How much charge puts NaH¹¹⁺'s 2pπ level at −200/9?

An electron in ℝ³ has H = −½Δ − λ(11/r_A + 1/r_B) in atomic units, with A and B fixed 0.15 apart. 2pπ is the lowest level with axial angular momentum 1. We enclose the coupling λ at which its energy is −200/9.

Bounds are rounded outwards (lower ones down, upper ones up), and the denominator ⟨P·WP⟩ is rounded down. Gaps come from the printed bounds.

Put ξ = (r_A+r_B)/0.15, η = (r_B−r_A)/0.15 and ψ = (x+iy)e^(−0.5ξ)P(ξ,η), with AB along z. Times 2r_Ar_B, the equation becomes LP = λWP, with W = 1.8ξ + 1.5η ≥ 0.3 and
LP = −(ξ²−1)(P_ξξ − P_ξ) − 4ξ(P_ξ − 0.5P) − (1−η²)(P_ηη − 0.25P) + 4ηP_η.
L is symmetric for the weight [(ξ²−1)(1−η²)]e^(−ξ), under which ξ and η are independent, with ⟨ξ⟩ = 7/2, ⟨ξ²⟩ = 15, ⟨η²⟩ = 1/5, ⟨η⁴⟩ = 3/35, ⟨η⁶⟩ = 1/21, ⟨η⁸⟩ = 1/33 and ⟨η¹⁰⟩ = 3/143.

λ is the lowest eigenvalue of this problem, and Temple's bound needs a floor ρ under the second. The values of 1/λ are the eigenvalues of the attraction relative to −½Δ + 200/9. For one charge Z they are (3/20)Z times 1/2 (once), 1/3, 1/4, …, from hydrogen's levels at m = 1. By Weyl's inequality, the sum's second is at most A's second plus B's first. So 1/λ₂ ≤ (33/20)(1/3) + (3/20)(1/2), and ρ = 8/5 will do. Adding the two top ones already gives λ ≥ 10/9.

L acts as
L(1) = 0.25 + 2ξ − 0.25η²,
L(η) = 4.25η + 2ξη − 0.25η³,
L(η²) = −2 + 10.25η² + 2ξη² − 0.25η⁴,
L(η³) = −6η + 18.25η³ + 2ξη³ − 0.25η⁵,
so P = 50 + 21η + 5η² + η³ has LP = 2.5 + 100ξ + 83.25η + 42ξη + 38.75η² + 10ξη² + 13η³ + 2ξη³ − 1.25η⁴ − 0.25η⁵ and WP = 90ξ + 75η + 37.8ξη + 31.5η² + 9ξη² + 7.5η³ + 1.8ξη³ + 1.5η⁴.
Then ⟨P·LP⟩/⟨P·WP⟩ ≈ 19764.433/17642.711, the mean, is between 1.12026 and 1.120261, so λ ≤ 1.120261. The residual f = LP − 1.12WP is
2.5 − 0.8ξ − 0.75η − 0.336ξη + 3.47η² − 0.08ξη² + 4.6η³ − 0.016ξη³ − 2.93η⁴ − 0.25η⁵.
Averaged over η, f² is about 9.266 − 4.975ξ + 0.6897ξ², and its exact coefficients give ⟨f²⟩ ≤ 2.20. The variance is at most ⟨f²/W⟩/⟨P·WP⟩, and W ≥ 0.3 puts that under 2.20/(0.3×17642.711) ≤ 0.000416. Temple's bound, mean − variance/(ρ − mean), is λ ≥ 1.12026 − 0.000416/(8/5 − 1.120261) ≥ 1.11939.

Goerisch's device recovers what W ≥ 0.3 wastes: for any polynomial w, ⟨f²/W⟩ ≤ 2⟨fw⟩ − ⟨Ww²⟩ + ⟨(f−Ww)²⟩/0.3. From 7.34 at w = 0, the best w of degrees (0,1) in ξ and η gives 6.46 (λ ≥ 1.119496), (1,2) gives 2.40 (λ ≥ 1.119976), (1,4) gives 1.83 (λ ≥ 1.120043), (2,6) gives 0.880 (λ ≥ 1.120156) and (4,8) gives 0.471 (λ ≥ 1.120204).

At w = 0, dropping any term but the 50 from 50 + 21η + 5η² + η³ leaves [0.42, 1.15] without 21η, [1.073, 1.121] without 5η² and [1.1183, 1.1203] without η³.

Lehmann's method maximizes Temple's bound over all P of given degrees in ξ and η, still with ρ = 8/5. The small w has the same degrees as P, and the large w, which the gap refers to, one more in ξ and two more in η. Each row raises whichever degree turns out to help more.
degrees | λ ≥ (small w) | λ ≥ (large w) | λ ≤ | gap/λ | time
(0,0) | 0.464 | 1.057 | 1.143 | 7.7% | 1 ms
(0,1) | 1.0888 | 1.1166 | 1.1209 | 0.38% | 2 ms
(0,2) | 1.11893 | 1.11998 | 1.12027 | 0.026% | 3 ms
(1,2) | 1.11979 | 1.12013 | 1.12025 | 0.011% | 7 ms
(1,3) | 1.120081 | 1.120179 | 1.120238 | 0.0053% | 10 ms
(2,3) | 1.120183 | 1.120214 | 1.120235 | 0.0019% | 20 ms
(3,3) | 1.1202138 | 1.1202262 | 1.1202341 | 0.00071% | 40 ms
(4,3) | 1.1202240 | 1.1202305 | 1.1202340 | 0.00031% | 70 ms
(5,3) | 1.1202277 | 1.1202322 | 1.1202340 | 0.00016% | 0.1 s

By scaling, charges 11 and 1 at the distance 0.15λ have the energy (−200/9)/λ². By the virial theorem, distance times energy falls as they part, so NaH¹¹⁺ at 0.15 has 2pπ above (−200/9)/1.120232 ≥ −19.84.